He⁺ in a hard sphere with an electric field and a magnetic field

In atomic units and without spin, H = ½(p + A)² − 2/r + z, with A = ½(−y, x, 0), in the continuum ball r < 2, with ψ = 0 at its wall. Enclose E, the lowest level with L_z = 0. Levels are counted within that sector.

Bounds are rounded outwards (lower ones and floors down, upper ones up). Gaps come from the printed numbers.

Split off U = z + 0.125(x² + y²), which is at least −2 in the ball. The rest, including ½L_z, separates, and local energies bound its first levels:
level | orbital | at least | with U = −2
1 | 1s | −1.934 | −3.934
2 | 2p | 0.574 | −1.426
3 | 2s | 1.680 | −0.320
4 | 3d | 2.485 | 0.485

Try f = (2 − r)Y(0, 0), where Y(ℓ, m) are normalized spherical harmonics with Condon–Shortley signs.
  zY(0, 0) = r[(√3/3)Y(1, 0)], and ⟨r⟩ = 1.
  (x² + y²)Y(0, 0) = r²[(2/3)Y(0, 0) − (2√5/15)Y(2, 0)], and ⟨r²⟩ = 8/7.
With ⟨½p²⟩ = 5/4 and ⟨1/r⟩ = 5/4, E ≤ 1.25 − 2.5 + 2/21 ≤ −1.154, and the variance is 3.355. Temple's bound E ≥ ⟨H⟩ − variance/(ρ − ⟨H⟩) needs a floor ρ under level 2 but above ⟨H⟩, and −1.426 is too low.

To raise it, replace U by sU − 2(1 − s), so that every level rises with s. A floor ρ for one level then stays valid at larger s. There, each negative root of (H − ρ)v = μ(H − ρ)²v in a basis gives a floor ρ + 1/μ for one of the levels below (Lehmann). With 105 polynomials, and each s chosen beforehand from their Ritz values:
s | floor used | new floors, from level 1 | seconds, given the matrices
0.3 | 0.485 for level 4 | −3.326, −0.836, 0.329 | 0.006
0.9 | 0.329 for level 3 | −2.152, 0.198 | 0.006
With ρ = 0.198 as the floor for level 2, the single function f gives about −1.1548 − 3.355/1.353, so E ≥ −3.7. Four orthogonal functions, each normalized, do better:
function | row of H | row of H² | coefficient
(2 − r)Y(0, 0) | −1.15, 1.39, 0.62, 0 | 4.69, 0.58, 0.37, 1.39 | 10
(2 − r)(r − 1)Y(0, 0) | 1.39, 1.86, 0.41, 0.53 | 0.58, 16.26, 2.86, 5.89 | −1
r(2 − r)Y(1, 0) | 0.62, 0.41, 0.96, 1.30 | 0.37, 2.86, 4.76, 15.90 | −5
r(2 − r)(r − 5/4)Y(1, 0) | 0, 0.53, 1.30, 6.00 | 1.39, 5.89, 15.90, 74.33 | 1
That mixture has ⟨H⟩ ≈ −182.9/127 ≈ −1.44, ⟨H²⟩ ≈ 515.61/127 ≈ 4.06 and variance 1.99, so −2.7 ≤ E ≤ −1.4.

Lehmann's lower bound is Temple's for the best mixture. Here it and Ritz's upper bound use polynomials in r, x, y and z that vanish at the wall, and Δ ≈ 2.32 is the distance to level 2.
degree | functions | Lehmann from −1.426 | Lehmann from 0.198 | Ritz | gap/Δ | seconds, given the matrices
1 | 1 | no bound | −3.7 | −1.1 | 1.1 | 0.002
2 | 3 | −9.1 | −2.9 | −1.7 | 0.52 | 0.003
3 | 6 | −3.6 | −2.33 | −1.93 | 0.17 | 0.003
4 | 10 | −2.13 | −1.998 | −1.959 | 0.017 | 0.003
5 | 15 | −1.9697 | −1.9635 | −1.9614 | 9.1e-4 | 0.003
7 | 28 | −1.961512 | −1.9615014 | −1.9614981 | 1.4e-6 | 0.005
9 | 45 | −1.961498238 | −1.9614982291 | −1.9614982263 | 1.2e-9 | 0.004

The best function has ⟨z⟩ ≈ −0.154 (f has 0) and ⟨x² + y²⟩ ≈ 0.375 (f has 0.762), and its largest weights are 0.9697 on Y(0, 0), 0.0294 on Y(1, 0), 8.3e-4 on Y(2, 0), 1.7e-5 on Y(3, 0) and 2.5e-7 on Y(4, 0) (uncertified).

Scaling the applied fields:
factor | steps in s | level 2's floor before | after | lower | upper
0.1 | 0 | 0.374 | 0.374 | −1.93334 | −1.93333
0.3 | 1 | −0.026 | 0.550 | −1.93551 | −1.93550
0.7 | 2 | −0.826 | 0.458 | −1.94665 | −1.94663
1 | 2 | −1.426 | 0.198 | −1.96150 | −1.96149
1.3 | 3 | −2.026 | 0.241 | −1.98279 | −1.98278